Temple's inequality by Wick ordering in two dimensions

(a) A particle in two dimensions has H = −∇² + V with V = x⁴/5 + x²y² + y⁴/10 (ħ²/2m = 1). E₀ is its lowest energy. Enclose E₀ from the mean and variance of H in a Gaussian.
(b) As in (a), with V = x⁴/5 + x²y² + y⁴/10 + y².
(c) As in (a), with V = x⁴/5 + x²y² + y⁴/10 + 4y².

Bounds are rounded outwards (lower ones down, upper ones up), and energy variances are rounded up. Gaps and percentages come from the rounded numbers as printed.

(a) The ground state is unchanged by every reversal of coordinates that keeps V; let E₁ be the next such level. With V₀ = 9x²/16 + 9y²/16,
  V − V₀ = (1/5)(x² + 5y²/8 − 65/32)² + (7/320)(y² − 5/4)² + 3x²y²/4 + x²/4 − 55/64
V₀'s first such excited state is the one that grows as x² times its Gaussian, at 3/4 + 3/4 + 3/2 + 3/2 = 9/2, so E₁ ≥ 9/2 − 55/64 > 18/5 = ρ. If E₁ ≥ ρ, then (H − E₀)(H − ρ) ≥ 0, so a state of mean energy η < ρ and variance σ² gives Temple's bounds η − σ²/(ρ − η) ≤ E₀ ≤ η.

If a Gaussian φ² gives x the variance α, the Wick powers :x²: = x² − α, :x³: = x³ − 3αx and :x⁴: = x⁴ − 6αx² + 3α² are orthogonal, with ⟨(:xⁿ:)²⟩ = n!αⁿ. Mixed powers are their products. In them, the constant term of Hφ/φ is η and the rest gives σ².

Take φ = e^(−x²/2 − y²/2), with variances (1/2, 1/2). Then
  Hφ/φ = x⁴/5 + x²y² + y⁴/10 − x² − y² + 2
    = (1/5):x⁴: + :x²y²: + (1/10):y⁴: + (1/10):x²: − (1/5):y²: + 59/40
  σ² = (1/5)²(3/2) + (1/4) + (1/10)²(3/2) + (1/10)²(1/2) + (1/5)²(1/2) ≤ 0.35
with 71% of that from :x²y²:. So η = 59/40 and E₀ ≥ 59/40 − 0.35/(18/5 − 59/40) = 891/680 > 1.310.

So 1.310 ≤ E₀ ≤ 1.475, a gap of 11% of the zero-point energy. Numerically (uncertified) E₀ ≈ 1.4370. On the same scale the lower bound misses it by 8.8%, and the upper by 2.6%.

(b) With V₀ = x² + y²,
  V − V₀ = (1/5)(x² − 5/2)² + y⁴/10 + x²y² − 5/4
V₀'s first such excited state is the one that grows as x² times its Gaussian, at 1 + 1 + 2 + 2 = 6, so E₁ ≥ 6 − 5/4 = 19/4 = ρ.

Take φ = e^(−x²/2 − y²/2), with variances (1/2, 1/2). Then
  Hφ/φ = x⁴/5 + x²y² + y⁴/10 − x² + 2
    = (1/5):x⁴: + :x²y²: + (1/10):y⁴: + (1/10):x²: + (4/5):y²: + 79/40
  σ² = (1/5)²(3/2) + (1/4) + (1/10)²(3/2) + (1/10)²(1/2) + (4/5)²(1/2) ≤ 0.65
with 49% of that from :y²:. So η = 79/40 and E₀ ≥ 79/40 − 0.65/(19/4 − 79/40) = 7729/4440 > 1.740.

Take φ = e^(−x²/2 − 2y²/3), with variances (1/2, 3/8). Then
  Hφ/φ = x⁴/5 + x²y² + y⁴/10 − x² − 7y²/9 + 7/3
    = (1/5):x⁴: + :x²y²: + (1/10):y⁴: − (1/40):x²: − (19/360):y²: + 3689/1920
  σ² = (1/5)²(3/2) + (9/64) + (1/10)²(243/512) + (1/40)²(1/2) + (19/360)²(9/32) ≤ 0.207
with 68% of that from :x²y²:. So η = 3689/1920 and E₀ ≥ 3689/1920 − 0.207/(19/4 − 3689/1920) > 1.848.

So 1.848 ≤ E₀ ≤ 1.922, a gap of 3.9% of the zero-point energy. Numerically (uncertified) E₀ ≈ 1.9030. On the same scale the lower bounds 1.740 and 1.848 miss it by 8.6% and 2.9%, and the upper bounds 1.975 and 1.922 by 3.8% and 1.0%.

(c) With V₀ = x² + 4y²,
  V − V₀ = (1/5)(x² − 5/2)² + y⁴/10 + x²y² − 5/4
V₀'s first such excited state is the one that grows as x² times its Gaussian, at 1 + 2 + 2 + 2 = 7, so E₁ ≥ 7 − 5/4 = 23/4 = ρ.

Take φ = e^(−x²/2 − y²), with variances (1/2, 1/4). Then
  Hφ/φ = x⁴/5 + x²y² + y⁴/10 − x² + 3
    = (1/5):x⁴: + :x²y²: + (1/10):y⁴: − (3/20):x²: + (13/20):y²: + 447/160
  σ² = (1/5)²(3/2) + (1/16) + (1/10)²(3/32) + (3/20)²(1/2) + (13/20)²(1/8) ≤ 0.188
with 33% of that from :x²y²:. So η = 447/160 and E₀ ≥ 447/160 − 0.188/(23/4 − 447/160) > 2.730.

Take φ = e^(−x²/2 − 9y²/8), with variances (1/2, 2/9). Then
  Hφ/φ = x⁴/5 + x²y² + y⁴/10 − x² − 17y²/16 + 13/4
    = (1/5):x⁴: + :x²y²: + (1/10):y⁴: − (8/45):x²: − (103/240):y²: + 3013/1080
  σ² = (1/5)²(3/2) + (4/81) + (1/10)²(128/2187) + (8/45)²(1/2) + (103/240)²(8/81) ≤ 0.144
with 42% of that from :x⁴:. So η = 3013/1080 and E₀ ≥ 3013/1080 − 0.144/(23/4 − 3013/1080) > 2.741.

So 2.741 ≤ E₀ ≤ 2.790, a gap of 1.8% of the zero-point energy. Numerically (uncertified) E₀ ≈ 2.7730. On the same scale the lower bounds 2.730 and 2.741 miss it by 1.6% and 1.2%, and the upper bounds 2.794 and 2.790 by 0.76% and 0.61%.